Stability against breakup of charges (+2, +1, −2, −1, −1) of masses (5, 1.5, 1.5, 1, 1)

Five point charges move in continuous three-dimensional space, with H = Σ pᵢ²/2mᵢ + Σᵢ<ⱼ qᵢqⱼ/rᵢⱼ and ħ = 1. Particles 1 to 5 have charges +2, +1, −2, −1, −1 and masses 5, 1.5, 1.5, 1, 1. E is the bottom of the spectrum, at zero total momentum, with identical particles symmetric in space. Labels such as 13 name groups of particles. Is there a bound state, and by how much?

All bounds are rounded outwards (lower ones down, upper ones up). Percentages come from the printed numbers and, except the first trial function's, are rounded down.

By the HVZ theorem the continuum starts at the lowest breakup into two fragments. A trial energy proves binding only against lower bounds on those. A fragment with no attraction counts as 0, and a pair with attraction −g/r and ν = 1/mᵢ + 1/mⱼ has −g²/(2ν). Triples are bounded below by a verified local energy (Barta) or by their pairs, and quadruples by a splitting into triples. Upper bounds come from Gaussians or from their own breakups. Rounded outwards:
13: g = 4, ν = 13/15, energy [−9.230770, −9.230769]
14, 15: g = 2, ν = 1.2, energy [−1.666667, −1.666666]
23: g = 2, ν = 4/3, energy −1.5
24, 25: g = 1, ν = 5/3, energy −0.3
123: [−9.243440, −9.230769], not shown to be below its pair 13
124, 125: [−1.669300, −1.666666], not shown to be below its pair 14
134, 135: [−9.243200, −9.230769], not shown to be below its pair 13
145: [−2.412760, −2.408265], at least 44% below its pair 14
234, 235: [−1.502140, −1.500000], not shown to be below its pair 23
245: [−0.315585, −0.313674], at least 4.5% below its pair 24
1234, 1235: [−9.586133, −9.530769]
1245: [−2.445701, −2.408265]
1345: [−9.244401, −9.230769]
2345: [−1.502781, −1.500000]

The breakups, up to symmetry, are:
fragments | their charges | energy
245 + 13 | −1, 0 | [−9.546355, −9.544443]
134 + 25 | −1, 0 | [−9.543200, −9.530769]
1234 + 5 | 0, −1 | [−9.586133, −9.530769]
123 + 45 | +1, −2 | [−9.243440, −9.230769]
1345 + 2 | −2, +1 | [−9.244401, −9.230769]
145 + 23 | 0, −1 | [−3.912760, −3.908265]
234 + 15 | −2, +1 | [−3.168807, −3.166666]
1245 + 3 | +1, −2 | [−2.445701, −2.408265]
124 + 35 | +2, −3 | [−1.669300, −1.666666]
2345 + 1 | −3, +2 | [−1.502781, −1.500000]
345 + 12 | −4, +3 | 0
The threshold is in [−9.586133, −9.544443].

A first trial function is exp(−Σ aᵢⱼrᵢⱼ²), with a₁₃ = 6.0, a₁₄ = a₁₅ = 0.0053, a₂₃ = 0.0043, a₂₄ = a₂₅ = 0.041 and the rest zero. Its kinetic energy is (3/2)Σaν ≈ (3/2)(6.0 × 13/15 + 2 × 0.0053 × 1.2 + 0.0043 × 4/3 + 2 × 0.041 × 5/3) ≈ 8.03. Each ⟨1/r⟩ is √(8/(πΩ)), where Ω is the pair's resistance in a network of conductances aᵢⱼ: Ω₁₂ = 73.08, Ω₁₃ = 0.1666, Ω₁₄ = Ω₁₅ = 78.91, Ω₂₃ = 73.14, Ω₂₄ = Ω₂₅ = 22.56, Ω₃₄ = Ω₃₅ = 78.98, Ω₄₅ = 43.20. The potential energy is 2 × 0.1867 − 4 × 3.910 − 4 × 0.1796 − 2 × 0.1866 − 2 × 0.3360 + 4 × 0.1796 + 0.2428 ≈ −16.07. The total, about −8.04, is 16% short of −9.586133.

Sums of such Gaussians, symmetrized and with every aᵢⱼ locally optimized as a random search adds terms, under a growing cap on their widths, give in ball arithmetic the upper bounds U. Margins are relative, and rounded down.
Gaussians | U | margin below −9.586133 | below −9.544443 (no proof) | seconds
1 | −8.0962 | −15.6% | −15.2% | 0.07
4 | −9.4789 | −1.12% | −0.687% | 0.3
12 | −9.5326 | −0.559% | −0.125% | 0.9
35 | −9.543127 | −0.449% | −0.0138% | 2.1
100 | −9.544334 | −0.437% | −0.00115% | 6.4
300 | −9.544410 | −0.436% | −3.46×10⁻⁴% | 33

The best U stays 3.3×10⁻⁵ above the fragments' upper bound, with ⟨r₃₄⟩ = 120 in the last trial state. So no binding is found, though these bounds don't exclude it. A separate splitting of H into triples gives E ≥ −9.694, so the binding energy is at most 0.150.